Weighted Anderson clusters for the spin-(½, ½, 1, 1) Heisenberg polyacene strip

Each cell n ∈ ℤ has spins aₙ, bₙ, cₙ and dₙ of lengths ½, ½, 1 and 1 (ħ = 1), and

H = Σₙ [−aₙ·cₙ − bₙ·dₙ − cₙ·aₙ₊₁ − dₙ·bₙ₊₁ + aₙ·bₙ].

Bound the ground-state energy per cell, e, by sharing each coupling among its copies in a finite cluster, equally and then optimally.

Gaps and percentage ranges come from the printed, rounded bounds, and the ranges are rounded outwards (lower ends down, upper ends up).

If the translates of K add up to H, then e is at least K's lowest level. All bounds are verified and rounded outwards. On the consecutive sites c₁, d₁, a₂, b₂, c₂, d₂ (written c₁…d₂), equal shares give

K = −a₂·c₂ − b₂·d₂ − c₁·a₂ − d₁·b₂ + a₂·b₂.

The lowest sectors of K begin at (1 − 4√7)/4 ≈ −2.396 for total spin 0 (9 multiplets), −2.365 for 1 (21), −2.301 for 2 (21) and −2.196 for 3 (13). So e ≥ −2.396.

On b₁…d₂, equal shares give

K = −a₂·c₂ − (1/2) (b₁·d₁ + b₂·d₂) − c₁·a₂ − d₁·b₂ + a₂·b₂.

The lowest sectors of K begin at −2.3905 for total spin ½ (30 multiplets), −2.355 for 3/2 (42), −2.292 for 5/2 (34) and −2.192 for 7/2 (18). So e ≥ −2.391.

The lowest multiplet has ⟨b₁·d₁⟩ = 0.499 and ⟨b₂·d₂⟩ = 0.483. To first order, moving part of a negative coupling to a copy with a lower mean raises the level. Optimizing and rounding gives

K = −a₂·c₂ − 0.1 b₁·d₁ − 0.9 b₂·d₂ − c₁·a₂ − d₁·b₂ + a₂·b₂.

The lowest sectors of K begin at −2.3862 for total spin ½, −2.352 for 3/2, −2.289 for 5/2 and −2.188 for 7/2. So e ≥ −2.387.

Matrix-product states of bond dimension χ give e ≤ −2.320 (χ = 2), −2.337 (χ = 4), −2.343 (χ = 8) and −2.344 (χ = 16 to 48). For 10 of the 20 clusters tried, picked by their results, the table has the lower bound with equal shares, that level's total spin, and the bound with optimized shares. A gap is the distance to −2.344 as a fraction of |e| ≈ 2.344.

cluster | spins | states | equal shares | total spin | gap | optimized | gap | time
a₁…b₂ | 6 | 144 | −2.427 | 0 | 3.5% | −2.427 | 3.5% | 0.01 s
b₁…c₂ | 6 | 216 | −2.411 | ½ | 2.9% | −2.411 | 2.9% | 0.01 s
d₁…a₃ | 6 | 216 | −2.411 | ½ | 2.9% | −2.411 | 2.9% | 0.01 s
c₁…d₂ | 6 | 324 | −2.396 | 0 | 2.2% | −2.396 | 2.2% | 0.01 s
b₁…d₂ | 7 | 648 | −2.391 | ½ | 2.0% | −2.387 | 1.8% | 0.03 s
a₁…d₂ | 8 | 1296 | −2.405 | 0 | 2.6% | −2.387 | 1.8% | 0.06 s
a₁…a₃ | 9 | 2592 | −2.401 | ½ | 2.4% | −2.380 | 1.5% | 0.1 s
c₁…c₃ | 9 | 3888 | −2.375 | 1 | 1.3% | −2.371 | 1.2% | 0.1 s
c₁…d₃ | 10 | 11664 | −2.372 | 0 | 1.2% | −2.371 | 1.2% | 0.2 s
a₁…c₃ | 11 | 15552 | −2.378 | 1 | 1.5% | −2.368 | 1.0% | 0.8 s

So −2.368 ≤ e ≤ −2.344. The lower bound comes from the row a₁…c₃, whose shares are listed below. The cluster a₁…b₂, which cuts c₀·a₁, d₀·b₁ on the left and a₂·c₂, b₂·d₂ on the right, leaves an optimized gap of 0.083, which is 1.6 times the 0.052 of c₁…d₂, which cuts a₁·c₁, b₁·d₁ on the left and c₂·a₃, d₂·b₃ on the right. On a₁…a₃ optimizing gains 0.021. With the rest kept equal, reweighting aₙ·cₙ, bₙ·dₙ and cₙ·aₙ₊₁ alone recovers 52% of the unrounded gain; aₙ·bₙ alone, 67% (separate gains need not add up).

On a₁…c₃, the rounded shares below, listed from left to right, prove e ≥ −2.368. At the optimum, some state of the lowest level gives all copies of a term one mean. The means are uncertified.

term | copies' means at equal shares | new shares | common mean at the optimum | trial state
aₙ·cₙ | 0.47, 0.49, 0.48 | −0.12, −0.54, −0.34 | 0.485 | 0.483
bₙ·dₙ | 0.47, 0.49 | −0.1, −0.9 | 0.487 | 0.483
cₙ·aₙ₊₁ | 0.49, 0.49 | −0.66, −0.34 | 0.486 | 0.483
dₙ·bₙ₊₁ | 0.49, 0.49 | −0.49, −0.51 | 0.486 | 0.483
aₙ·bₙ | −0.49, −0.40, −0.43 | 0.04, 0.66, 0.3 | −0.423 | −0.411

The classical energy is −2.25, so fluctuations deepen it by 4.1 to 5.3%. Linear spin-wave theory gives −2.3260, above [−2.368, −2.344].

With coupling J on aₙ·bₙ, the cluster b₁…d₂ has these rounded best shares. The upper bounds use χ ≤ 16.

J | equal-share bound | shares of bₙ·dₙ | e ≥ | e ≤
0.25 | −2.088 | −0.1, −0.9 | −2.087 | −2.071
0.5 | −2.182 | −0.1, −0.9 | −2.181 | −2.154
1.5 | −2.624 | −0.1, −0.9 | −2.615 | −2.563
2 | −2.878 | −0.1, −0.9 | −2.862 | −2.804